Relaxation rate of a birth–death process with stimulated and spontaneous emission

A count n = 0, 1, 2, … rises by one at rate b(n) = 6(n + 1) (stimulated and spontaneous emission) and falls by one at rate d(n) = n(n − 1) + 2 min(n, 3) (pairwise competition + service). Bound the generator's gap Δ, with no cut-off on n.

Bounds are rounded outwards (lower ones down, upper ones up), and the constant B in Hardy's inequality is rounded up. Percentages come from the printed bounds.

For any observable f, the differences f(n+1) − f(n) decay under a tridiagonal matrix whose row n is −d(n), a(n) = b(n) + d(n+1), −b(n+1). Constants drop out, so its lowest level is Δ. A positive trial vector with successive ratios v(n) gives Chen's Barta-type bound Δ ≥ inf κ(n), κ = a(n) − d(n)/v(n−1) − b(n+1)v(n).
With v = 1, κ = 2n − 6 for n ≥ 3, and runs −4, −2, 0, 0, 2, 4, …. Its least value is at n = 0, and gives no bound.

From π(n+1)/π(n) = b(n)/d(n+1), the equilibrium π runs 0.0105, 0.0315, 0.0630, 0.0945, 0.1260, 0.1453, 0.1453, 0.1272, 0.0985, 0.0682, 0.0426, 0.0242, 0.0126, 0.0061, 0.0027, …, with median 6. Hardy's inequality gives Δ ≥ 1/(4B), where B is the largest product of a tail's probability and the resistance Σ1/(πb) between it and the median. From the unrounded π, the largest on each side are 0.0105 × 20.3 for n ≤ 0 and 0.257 × 0.328 for n ≥ 8. So Δ ≥ 1/(4 × 0.214) ≥ 1.16.

To force κ ≥ x, take p(n) = b(n+1)v(n) from the pivots p(n) = a(n) − x − b(n)d(n)/p(n−1):
n | b | d | a | p at x = 3.49, rounded down | at 3.5, up
0 | 6 | 0 | 8 | 4.51 | 4.5
1 | 12 | 2 | 18 | 9.1884 | 9.1667
2 | 18 | 6 | 30 | 14.756 | 14.719
3 | 24 | 12 | 42 | 18.992 | 18.934
4 | 30 | 18 | 56 | 24.076 | 23.98
5 | 36 | 26 | 72 | 29.633 | 29.468
6 | 42 | 36 | 90 | 35.485 | 35.191
7 | 48 | 48 | 110 | 41.581 | 41.029
8 | 54 | 62 | 132 | 47.992 | 46.9
9 | 60 | 78 | 156 | 54.993 | 52.714
10 | 66 | 96 | 182 | 63.295 | 58.305
11 | 72 | 116 | 210 | 74.556 | 63.254
12 | 78 | 138 | 240 | 92.135 | 66.329
13 | 84 | 162 | 272 | – | 63.341
14 | 90 | 188 | 306 | – | 35.375
15 | 96 | 216 | 342 | – | −247.67
As p(12) ≥ b(13), continue with v = 1. Then κ(13 + j) − 3.49 ≥ 2j + 16.51 ≥ 0, so Δ ≥ 3.49. The pivot −247.67 shows that a finite block has a level at or below 3.5, so Δ ≤ 3.5.

The same two tests, with x optimized:
pivots kept | tail v | Δ ≥ | Δ ≤ | width over the best upper bound | seconds
3 | 1 | none | 5.17 | – | 0.03
5 | 1 | 0.695 | 4.33 | 104% | 0.02
8 | 1 | 3.06 | 3.76 | 20% | 0.02
11 | 1 | 3.467 | 3.547 | 2.3% | 0.02
14 | 1 | 3.4968 | 3.5032 | 0.18% | 0.02
16 | 1 | 3.49821 | 3.49910 | 0.025% | 0.02
19 | 1 | 3.49838 | 3.49842 | 0.0011% | 0.02

So 3.49838 ≤ Δ ≤ 3.49842, a width of 0.0011% of the upper bound. Hardy reaches 33% of that bound. The test function n has ⟨b⟩/Var n ≈ 40.9/7.16, about 1.63 times that bound (uncertified).